Saturation field of competing exchange on a bond-depleted simple cubic lattice, J = (1, −1, 1, 1)

Spins 1/2 sit on an infinite simple cubic lattice with 1/4 of its bonds removed. Its 3D cell has four sites (A1, A2, B1, B2), and A1(1,0,0) is A1 shifted by (1,0,0) cells. Each cell's nine bonds form four symmetry classes:
class 1, J₁ = 1: A1–A1(1,0,0), A2–A2(1,0,0) (making chains)
class 2, J₂ = −1: B1–B2, B1–B2(0,1,0) (making chains)
class 3, J₃ = 1: A1–A2 (making dimers)
class 4, J₄ = 1: A1–B1, A1–B2(0,0,−1), A2–B1(0,−1,−1), A2–B2 (making chains)
H = Σ J Sᵢ·Sⱼ − h Σ Sᶻᵢ counts each bond once, with ħ = 1. Bound h*, the least h at which the fully polarized state is a ground state.

Bounds are rounded outwards (lower ones down, upper ones up). Gaps come from the printed bounds.

Let p₁, p₂, p₃, p₄ average the singlet projector Π = 1/4 − S·S by class, and n average ν = 1/2 − Sᶻ. A cell's energy exceeds the polarized state's by −2p₁ + 2p₂ − p₃ − 4p₄ + 4hn. Since 0 ≤ Πᵢⱼ ≤ νᵢ + νⱼ, and the antiferromagnetic couplings sum to 5 at A1 and 2 at B1, h* ≤ 5.

Give a magnon, or one flipped spin, the amplitudes u = −5, 5, 1, −1 on A1, A2, B1, B2, changing sign with each step along the first or third axis. A bond's Π is then (Δu)²/2, and by class Σ(Δu)² is 2 × 10² = 200, 2 × 2² = 8, 100 and 4 × 6² = 144. So h* ≥ (200 − 8 + 100 + 144)/(2 × 52) = 109/26 > 4.192.

A search for compact bound states of two, three or four magnons found none that beats one magnon.

Spread the coefficients of −2p₁ + 2p₂ − p₃ − 4p₄ + 4hn over a cluster to make an operator W, perhaps with added terms whose weights cancel over equivalent places. If W ≥ 0, then summing its symmetry copies shows that no state lies below the polarized one, so h* ≤ h. Here is one of 10 clusters tried with tuned weights, the best trade-off of bound and simplicity in its size range:
I, a square with two of its ten neighbours: A1, A2, B2, B1, A1(−1,0,0), A2(−1,0,0)
The table has the best h at which a search by Newton's method certified each, to 0.001, with the number of free weights in brackets.
cluster | sites | equal weights | tuned weights | added pair terms | added three-site terms | gap relative to 4.192 | seconds
I | 6 | 4.718 | 4.193 (2) | 4.193 (4) | 4.193 (8) | 0.024% | 0.7

At h = 4.2, number the sites of I from 1 to 6 and share out these weights evenly:
Π, class 1, total −2: −2 over 1–5, 2–6
Π, class 2, total 2: 2 over 3–4
Π, class 3, total −1: −0.1 over 1–2; −0.9 over 5–6
Π, class 4, total −4: −4 over 1–4, 2–3
ν, A sites, total 8.4: 4.5 over 1, 2; 3.9 over 5, 6
ν, B sites, total 8.4: 8.4 over 3, 4
With 1 to 6 flipped spins, W's lowest levels are 0.0017, 0.35, 2.3, 5.6, 11, 17. Interval Cholesky factorization proves W ≥ 0.0016 outside the polarized state, where it vanishes, so h* ≤ 4.2. The table's 4.193 comes from a separate certificate at that h, with the weights tuned to seven decimals.

The best upper bound is the table's entry for I with tuned weights, whose certificate isn't printed. So 4.192 ≤ h* ≤ 4.193. The two sides are only 0.001 apart.